Casimir inequalities for the spin-3/2 Heisenberg sawtooth chain

Each cell n ∈ ℤ has spins aₙ and bₙ of length 3/2 (ħ = 1), and

H = Σₙ [aₙ·bₙ + bₙ·aₙ₊₁ + aₙ·aₙ₊₁].

Bound the ground-state energy per cell, e, in exact rationals by adding angular momenta.

Bounds and percentage ranges are rounded outwards (lower ends down, upper ends up), but a fraction's decimal after ≈ is rounded to the nearest. The gap and percentages come from the printed bounds.

Averaged over n, let x = ⟨aₙ·bₙ + bₙ·aₙ₊₁⟩/2 and y = ⟨aₙ·aₙ₊₁⟩, so that e = 2x + y. A block here is two groups of spins, with one coupling inside each and one between them. The pairs in a group of total length A add up to [A(A + 1) − Σs(s + 1)]/2, and groups of lengths A ≥ B have a scalar product in [−B(A + 1), AB]. A block's lowest level, averaged over its images under the lattice's symmetries, is a linear inequality on the means, and a linear program combines these.

Single bonds give x ≥ −15/4 and y ≥ −15/4, so e ≥ −15/2 − 15/4 = −45/4 = −11.25.

Blocks of three spins:
- (a₁ + b₁ + a₂)² ≥ 3/4 (spin ½ or more) puts its three pairs' sum at or above (3/4 − 3×15/4)/2, so 2x + y ≥ −21/4 (the last optimum had −45/4).
Then e = (2x + y) ≥ −21/4 = −5.25. An optimal point is x = −9/4, y = −3/4. Such blocks of four, five or six gain nothing in x and y alone.

Bring in the uncoupled p = ⟨bₙ·bₙ₊₁⟩, q = ⟨aₙ·bₙ₊₁ + bₙ·aₙ₊₂⟩/2 and r = ⟨aₙ·aₙ₊₂⟩, which must cancel in the end:
- With a₁ + a₂ of length 0, 1, 2 or 3, 2 b₁·(a₁ + a₂) + a₁·a₂ is at least 0 − 15/4 = −15/4, −5 − 11/4 = −31/4, −9 − 3/4 = −39/4 or −12 + 9/4 = −39/4, so 4x + y ≥ −39/4.
- With a₁ + b₁ + b₂ + a₃ of length 0, 1, 2, 3, 4, 5 or 6, 2 a₂·(a₁ + b₁ + b₂ + a₃) + a₁·b₁ + a₁·b₂ + a₁·a₃ + b₁·b₂ + b₁·a₃ + b₂·a₃ is at least −15/2, −23/2, −27/2, −27/2, −25/2, −21/2 or −15/2, so 6x + 4y + p + 2q + r ≥ −27/2.
- Of the 16 choices of length for a₁ + b₁ and b₂ + a₃, −2 (a₁ + b₁)·(b₂ + a₃) + a₁·b₁ + 2 b₂·a₃ is least at (0, 0), (3, 2) and (3, 3), the first giving 0 − 15/4 − 15/2 = −45/4, so 3x − 2p − 4q − 2r ≥ −45/4.
Then e = (1/17)(4x + y) + (4/17)(6x + 4y + p + 2q + r) + (2/17)(3x − 2p − 4q − 2r) ≥ −39/68 − 54/17 − 45/34 = −345/68 ≈ −5.0735. An optimal point is x = −159/68, y = −27/68, p = 81/136, q = 165/136, r = −123/136.

All two-group blocks of up to six among seven consecutive spins (ordered a₁, b₁, a₂, …), with 9 unknowns, give e ≥ −5.0580 from 9 inequalities, a separate certificate that is not printed. The uncoupled p, q and r were picked with hindsight, by trying subsets of the means in this program's certificate.

From above, take products of blocks in which two groups at full length are coupled to their least total spin. The projection theorem gives the moments, and a bond between blocks has their product. Periods of 1, 2, 3 and 4 cells were searched.
- Single spins, repeated every cell: point a₁ up and b₁ down. Then x = −9/4 and y = 9/4, so e ≤ −9/4 = −2.25.
- Pairs, repeated every cell: couple a₁ with b₁ to a singlet, so that ⟨a₁·b₁⟩ = −15/4. Then x = (−15/4 + 0)/2 = −15/8 and y = 0, so e ≤ −15/4 = −3.75.
- Up to five spins: nothing lower was found.

Numerically, locally translation-invariant density matrices on 6 spins certify e ≥ −4.631 (0.9 s for the best cluster tried), and a matrix-product state of bond dimension 32 certifies e ≤ −4.541 (2 s). The gap between the rational bounds −5.0580 (from all two-group blocks) and −15/4 is 1.31, about 29% of |e| ≈ 4.541. By the numerical bounds, the rational lower bound's own error is 32 to 40% of that gap.

The matrix-product state has x = −1.831, y = −0.880, p = 1.158, q = −0.038 and r = 0.641 (uncertified). Its excess over −345/68 is the sum of each inequality's slack times its multiplier:

inequality | slack | multiplier | product
4x + y ≥ −39/4 | 1.546 | 1/17 | 0.091
6x + 4y + p + 2q + r ≥ −27/2 | 0.717 | 4/17 | 0.169
3x − 2p − 4q − 2r ≥ −45/4 | 2.311 | 2/17 | 0.272

These products, from the rounded means, add up to 0.532.

With coupling J on the y bonds, e = 2x + Jy. Keep to coupled pairs. Other blocks then matter too:
- a₁·a₂ ≤ 3/2×3/2, so y ≤ 9/4.
- With a₁ + a₂ of length 0, 1, 2 or 3, 2 b₁·(a₁ + a₂) + 5 a₁·a₂ is at least 0 − 75/4 = −75/4, −5 − 55/4 = −75/4, −9 − 15/4 = −51/4 or −12 + 45/4 = −3/4, so 4x + 5y ≥ −75/4.
- a₂·(a₁ + a₃) ≥ −3/2×(3 + 1), so y ≥ −3.

J | optimal x, y | e ≥
0 to 1/2 | −3, 9/4 | −6 + (9/4)J
1/2 to 1 | −9/4, −3/4 | −9/2 − (3/4)J
1 to 5/2 | −5/4, −11/4 | −5/2 − (11/4)J
5/2 to 4 | −15/16, −3 | −15/8 − 3J